The scattering parameter of the finite-range potential 2/r − 1 in four dimensions, ℓ = 0, bounded by its Born series

In the continuum in four dimensions, H = −∇² + g v(r) (ħ = 1, mass ½), with v(r) = 2/r − 1 for r < 1 and v = 0 beyond. At zero energy and ℓ = 0 the radial function R approaches 1 − a/r². How tightly do N Born terms confine a at g = 8 and g = −1.5, and what changes with ℓ = 1?

Bounds are rounded outwards (lower ones down, upper ones up), as is the limit on the eigenvalues x, but coefficients in formulas go to the nearest. Percentages, except shares of μ, come from the printed numbers.

Expand R = Σ(−g)ⁿfₙ from the free solution f₀ = 1. Later orders are bounded and solve −fₙ₊₁″ − 3fₙ₊₁′/r = v fₙ with fₙ₊₁′(1) = −2fₙ₊₁(1). Then a = m₀g − m₁g² + m₂g³ − …, with mₙ = fₙ₊₁(1).

v f₀ = 2/r − 1
f₁ = 3/4 − 2r/3 + r²/8
m₀ = 5/24 ≈ 0.2083333
v f₁ = 3/(2r) − 25/12 + 11r/12 − r²/8
f₂ = 211/576 − r/2 + 25r²/96 − 11r³/180 + r⁴/192
m₁ = 17/240 ≈ 0.07083333
v f₂ = 211/(288r) − 787/576 + 49r/48 − 551r²/1440 + 103r³/1440 − r⁴/192
f₃ = 8857/57600 − 211r/864 + 787r²/4608 − 49r³/720 + 551r⁴/34560 − 103r⁵/50400 + r⁶/9216
m₂ = 25447/967680 ≈ 0.02629692
v f₃ = 8857/(28800r) − 110971/172800 + 4049r/6912 − 2357r²/7680 + 1727r³/17280 − 24229r⁴/1209600 + 1823r⁵/806400 − r⁶/9216
f₄ = 33038737/541900800 − 8857r/86400 + 110971r²/1382400 − 4049r³/103680 + 2357r⁴/184320 − 1727r⁵/604800 + 24229r⁶/58060800 − 1823r⁷/50803200 + r⁸/737280
m₃ = 58019/5806080 ≈ 0.009992801
m₄ ≈ 0.003823863, m₅ ≈ 0.001466480, m₆ ≈ 0.0005628079

These are moments of a positive measure μ on the eigenvalues x of the Birman–Schwinger kernel K = √v (−∇²)⁻¹ √v, and a = ∫ g dμ/(1 + gx). Here Tr K = 3/4 = 0.75 and Tr K² = 49/288 ≈ 0.17014, which exceeds each x², so 0 < x < 1/2.4. For g > −2.4, Jensen's inequality for dμ shows that (5g/24)/(1 + 17g/50) is below a for repulsion and above it for attraction. For x dμ it gives a ≤ 5g/24 − (17g²/240)/(1 + 25447g/68544). For (1 − 2.4x)dμ, whose mean is (m₁ − 2.4m₂)/(m₀ − 2.4m₁) = 3113/15456, it gives a ≥ (3703g/49905)/(1 + 3113g/15456) + (53551g/399240)/(1 + 5g/12). With m₀m₂ − m₁² = 53551/116121600, m₀m₃ − m₁m₂ = 76339/348364800 and m₁m₃ − m₂² ≈ 0.000016296, the two-point Gauss rule sharpens the first formula to (5g/24 + 0.0281624g²)/(1 + 76339g/160653 + 0.0353358g²). Decimals are shown rounded, while these formulas, the Born sums and the bounds use unrounded ones. The tables use such rules for N moments, fixing nodes at the ends of the range as needed (Radau, Lobatto), and gaps are relative to a as found by direct integration.

At g = 8 the series diverges, its radius being below m₀/m₁ ≈ 2.941:
N | Born sum | lower | upper | gap
1 | 1.667 | 0.384 | 1.67 | 261%
2 | −2.867 | 0.448 | 0.621 | 35%
3 | 10.60 | 0.474 | 0.525 | 10%
4 | −30.33 | 0.4911 | 0.509 | 3.6%
5 | 94.97 | 0.4919 | 0.49400 | 0.43%
6 | −289.5 | 0.493262 | 0.49377 | 0.10%
7 | 890.8 | 0.493276 | 0.4933185 | 0.0086%
Direct integration (uncertified) gives 0.4933096, so the upper bound has 88% of the slack at N = 4. The hard sphere's a ≤ 1 beats the upper bound up to N = 1.

At g = −1.5 the sector has no bound state, since 1.5 < 2.4:
N | Born sum | lower | upper | gap
1 | −0.3125 | −0.834 | −0.312 | 77%
2 | −0.4719 | −0.738 | −0.637 | 15%
3 | −0.5606 | −0.697 | −0.6721 | 3.7%
4 | −0.6112 | −0.6849 | −0.67932 | 0.82%
5 | −0.6403 | −0.68001 | −0.679605 | 0.060%
6 | −0.6570 | −0.679660 | −0.67962755 | 0.0048%
Direct integration (uncertified) gives −0.67962809, so the four-term sum misses by 10% and the Gauss rule by 0.045%.

With ℓ = 1, R approaches r − a/r³, R/r = Σ(−g)ⁿfₙ, f₀ = 1 and −fₙ₊₁″ − 5fₙ₊₁′/r = v fₙ with fₙ₊₁′(1) = −4fₙ₊₁(1):
v f₀ = 2/r − 1
f₁ = 3/8 − 2r/5 + r²/12
m₀ = 7/120 ≈ 0.05833333
v f₁ = 3/(4r) − 47/40 + 17r/30 − r²/12
f₂ = 119/1440 − 3r/20 + 47r²/480 − 17r³/630 + r⁴/384
m₁ = 83/13440 ≈ 0.006175595
v f₂ = 119/(720r) − 551/1440 + 83r/240 − 1531r²/10080 + 649r³/20160 − r⁴/384
f₃ = 7697/537600 − 119r/3600 + 551r²/17280 − 83r³/5040 + 1531r⁴/322560 − 649r⁵/907200 + r⁶/23040
m₂ = 1369/1814400 ≈ 0.0007545194
m₃ = 619723/6386688000
Now Tr K = 3/8 = 0.375 and Tr K² = 71/2880 ≈ 0.024653, so 0 < x < 1/6.3. For g > −6.3, 0.0360548g/(1 + 2867g/39165) + 0.0222785g/(1 + 10g/63) ≤ a ≤ 7g/120 − (83g²/13440)/(1 + 1369g/11205). At g = 8 that is 0.2604 ≤ a ≤ 0.2668, around the integrated 0.26328, a gap of 2.4% instead of 10%. The Gauss rule (7g/120 + 0.00375917g²)/(1 + 0.170310g + 0.00509567g²) gives a ≥ 0.26305. Numerically, the largest x is 1/7.485 instead of 1/2.605, and its share of μ 68% instead of 84%.